Testing a local energy checked on a grid for a well with exponential walls

A particle on the line has H = −d²/dx² + V with V = e^(−2x) − e^(−x) + (1/4)e^x (ħ²/2m = 1). E₀ is its lowest energy. Put y = e^(−x) > 0, so that y′ = −y and V = y² − y + 1/(4y). Let C be the least value of Hξ/ξ at y = 1, 2 and 3, where ξ > 0 has −ξ′/ξ = 2 − 5y/3. Prove or refute the claim E₀ ≥ C.

Bounds are rounded outwards (lower ones down, upper ones up), and in the proof C is rounded towards E₀. Gaps and percentages come from the rounded numbers as printed.

The local energy is y² − y + 1/(4y) + 5y/3 − (25y²/9 − 20y/3 + 4) = −16y²/9 + 22y/3 − 4 + 1/(4y), with the values
  y = 1: −16/9 + 22/3 − 4 + 1/4 = 65/36
  y = 2: −64/9 + 44/3 − 4 + 1/8 = 265/72
  y = 3: −16 + 22 − 4 + 1/12 = 25/12
so C = 65/36 > 1.805. But at y = 1/2 it is −4/9 + 11/3 − 4 + 1/2 = −5/18, which is lower, so Barta's inequality with ξ does not give C.

Take ψ = φ = y^(3/2) e^(−2y), so that ψ′/φ = 2y − 3/2. Averaging over the normalized φ², ⟨yⁿ⁺¹⟩/⟨yⁿ⟩ = (n + 3)/4, so ⟨1/y⟩ = 2, ⟨y⟩ = 3/4 and ⟨y²⟩ = 3/4. Then
  kinetic = ⟨4y² − 6y + 9/4⟩ = 3 − 9/2 + 9/4 = 3/4
  potential = ⟨y² − y + 1/(4y)⟩ = 3/4 − 3/4 + 1/2 = 1/2
and E₀ ≤ 3/4 + 1/2 = 5/4 = 1.25. That is less than C, so the claim is false.

A valid lower bound. For real W(x), integrating ‖ψ′ + Wψ‖² by parts gives H = A†A + U, with A = d/dx + W and U = V + W′ − W². As A†A ≥ 0, E₀ ≥ inf U, and a number lies under U if the difference can be written with no negative term. With W = by + a, U = (1 − b²)y² − (2ab + b + 1)y − a² + 1/(4y), and inf U is largest near a = 0.500 and b = −1.00. For W = 1/2 − y,
  W′ = y and W² = y² − y + 1/4
  U = y − 1/4 + 1/(4y)
  y(U − 3/4) = y² − y + 1/4 = (y − 1/2)² ≥ 0
so E₀ ≥ 3/4 = 0.75.

So 0.750 ≤ E₀ ≤ 1.250, a gap of 50% of the zero-point energy (0.997). Numerically (uncertified) E₀ ≈ 1.1419. On the same scale the lower bound misses it by 39%, and the upper by 11%. C ≈ 1.8056 lies above the numerical E₀ by 67% of that scale.